Counting the bound states of the Yukawa potential

In the continuum in three dimensions, H = −∇² + V(r) (ħ = 1, mass ½), with V(r) = −100e^(−r)/r. For E = 0, −40 and −200, limit the number N(ℓ) of levels below E with angular momentum ℓ, and the total Σ(2ℓ + 1)N(ℓ).

Limits and their constants are rounded outwards to the digits shown (lower ones down, upper ones up), before being turned into whole counts. The tables' limits and the percentages come from the printed numbers.

In t = ln r, N(ℓ) counts the levels of −d²/dt² − q below −λ², where λ = ℓ + ½ and q = r²(E − V). At E = 0, q = 100r e^(−r), which peaks at r ≈ 1.0. As q ≤ 36.79 ≤ 6.5², only ℓ ≤ 5 can count (Hardy). Each nodal interval needs its own share of ∫q₊^p dt, where q₊ = max(q, 0) (Bargmann for p = 1, otherwise Glaser–Martin–Grosse–Thirring):
∫q₊ dt = 100, times 1/2, gives N ≤ 50.00/λ
∫q₊² dt = 2500, times 3/16, gives N ≤ 468.8/λ³
∫q₊⁴ dt = 2343750, times 945/8192, gives N ≤ 270400/λ⁷
∫√q₊ dt = 10√2 √π ≈ 25.066, times 2/π, gives N ≤ 15.96, as V is monotonic (Calogero–Cohn)
Solvable wells in t, with y ∝ r^b, give both limits. Morse's c + A(2y − y²) has ⌈(√A − √(λ² − c))/|b| − ½⌉ levels. Pöschl and Teller's c + Ay/(1 + y)² has ⌈(√(A + b²/4) − 2√(λ² − c))/b − ½⌉ levels. A negative count means none. Interval arithmetic proves:
(a) Aimed at ℓ = 4, y = √r allows q ≥ −34.62 + 71(2y − y²), so N ≥ ⌈16.352 − 2√(λ² + 34.62)⌉.
(b) Aimed at ℓ = 0, y = (r/1.3)^(3/4) allows q ≥ −0.79 + 32(2y − y²), so N ≥ ⌈7.042 − 4√(λ² + 0.79)/3⌉.
(c) Aimed at ℓ = 4, y = (r/0.92)² allows q ≤ 13.64 + 100y/(1 + y)², so N ≤ ⌈4.525 − √(λ² − 13.64)⌉ for λ² > 13.64.
(d) Aimed at ℓ = 0, y = (r/0.68)^(5/4) allows q ≤ 0.14 + 172y/(1 + y)², so N ≤ ⌈10.004 − 8√(λ² − 0.14)/5⌉.
The table has the three integral limits that depend on λ, which are to be rounded down, and the lettered ones, which are to be rounded up. Then come the range that all the limits prove, Calogero and Cohn's included, and the true N from a validated node count.
ℓ | p=1 | p=2 | p=4 | (a) | (b) | (c) | (d) | proved | N
0 | 100 | 3760 | 34700000 | 4.54 | 5.68 | none | 9.48 | 6–10 | 7
1 | 33.4 | 139 | 15900 | 4.20 | 4.71 | none | 7.68 | 5–8 | 6
2 | 20.0 | 30.1 | 444 | 3.56 | 3.50 | none | 6.05 | 4–7 | 5
3 | 14.3 | 10.94 | 42.1 | 2.65 | 2.22 | none | 4.44 | 3–5 | 4
4 | 11.2 | 5.15 | 7.24 | 1.53 | 0.92 | 1.96 | 2.83 | 2 | 2
5 | 9.10 | 2.82 | 1.78 | 0.24 | −0.39 | 0.45 | 1.23 | 1 | 1
The total, 107, is bracketed by 6 + 15 + 20 + 21 + 18 + 11 = 91 and 10 + 24 + 35 + 35 + 18 + 11 = 133. For ℓ ≤ 5, Bargmann alone allows 595, and all the integrals 261. Numerically, as λ rises from ½, N drops at λ ≈ 1.2733, 2.0501, 2.8081, 3.5516, 4.2832, 5.0050 and 5.7185. These have Σλ ≈ 24.6898 and Σλ³ ≈ 468.579, which are 49% and 99.95% of their Lieb–Thirring limits, 50.00 and 468.8.

At E = −40, q = 20r(5e^(−r) − 2r), which peaks at r ≈ 0.44 and vanishes at 0.959. As q ≤ 20.6 ≤ 5.5², only ℓ ≤ 4 can count. The integrals are about 43.279, 600.02, 175660 and 14.798, so N ≤ 21.64/λ, 112.6/λ³, 20270/λ⁷ and 9.43.
(a) Aimed at ℓ = 0, y = r/0.44 allows q ≥ 20(2y − y²), so N ≥ ⌈3.972 − λ⌉.
(b) Aimed at ℓ = 3, y = (r/0.4)^(5/2) allows q ≤ 7.94 + 56y/(1 + y)², so N ≤ ⌈2.535 − 4√(λ² − 7.94)/5⌉ for λ² > 7.94.
(c) Aimed at ℓ = 0, y = (r/0.41)^(3/4) allows q ≤ 21(2y − y²), so N ≤ ⌈5.611 − 4λ/3⌉.
ℓ | p=1 | p=2 | p=4 | (a) | (b) | (c) | proved | N
0 | 43.3 | 901 | 2600000 | 3.47 | none | 4.95 | 4–5 | 4
1 | 14.5 | 33.4 | 1190 | 2.47 | none | 3.62 | 3–4 | 3
2 | 8.66 | 7.21 | 33.3 | 1.47 | none | 2.28 | 2–3 | 2
3 | 6.19 | 2.63 | 3.16 | 0.47 | 0.88 | 0.95 | 1 | 1
4 | 4.81 | 1.24 | 0.55 | −0.53 | −0.27 | −0.38 | 0 | 0
The total, 30, is bracketed by 4 + 9 + 10 + 7 = 30 and 5 + 12 + 15 + 7 = 39.

At E = −200, q = 100r(e^(−r) − 2r), which peaks at r ≈ 0.17 and vanishes at 0.352. As q ≤ 8.57 ≤ 3.5², only ℓ ≤ 2 can count. The integrals are about 17.282, 98.860, 4979.9 and 9.2549, so N ≤ 8.641/λ, 18.54/λ³, 574.5/λ⁷ and 5.90.
(a) Aimed at ℓ = 0, y = r/0.17 allows q ≥ −0.02 + 8.5(2y − y²), so N ≥ ⌈2.415 − √(λ² + 0.02)⌉.
(b) Aimed at ℓ = 2, y = r/0.19 allows q ≤ 1.56 + 7.2(2y − y²), so N ≤ ⌈2.184 − √(λ² − 1.56)⌉ for λ² > 1.56.
(c) Aimed at ℓ = 0, y = r/0.24 allows q ≤ 0.17 + 11(2y − y²), so N ≤ ⌈2.817 − √(λ² − 0.17)⌉.
ℓ | p=1 | p=2 | p=4 | (a) | (b) | (c) | proved | N
0 | 17.3 | 149 | 73600 | 1.89 | none | 2.54 | 2–3 | 2
1 | 5.77 | 5.50 | 33.7 | 0.90 | 1.36 | 1.38 | 1–2 | 1
2 | 3.46 | 1.19 | 0.95 | −0.09 | 0.02 | 0.36 | 0 | 0
The total, 5, is bracketed by 2 + 3 = 5 and 3 + 6 = 9.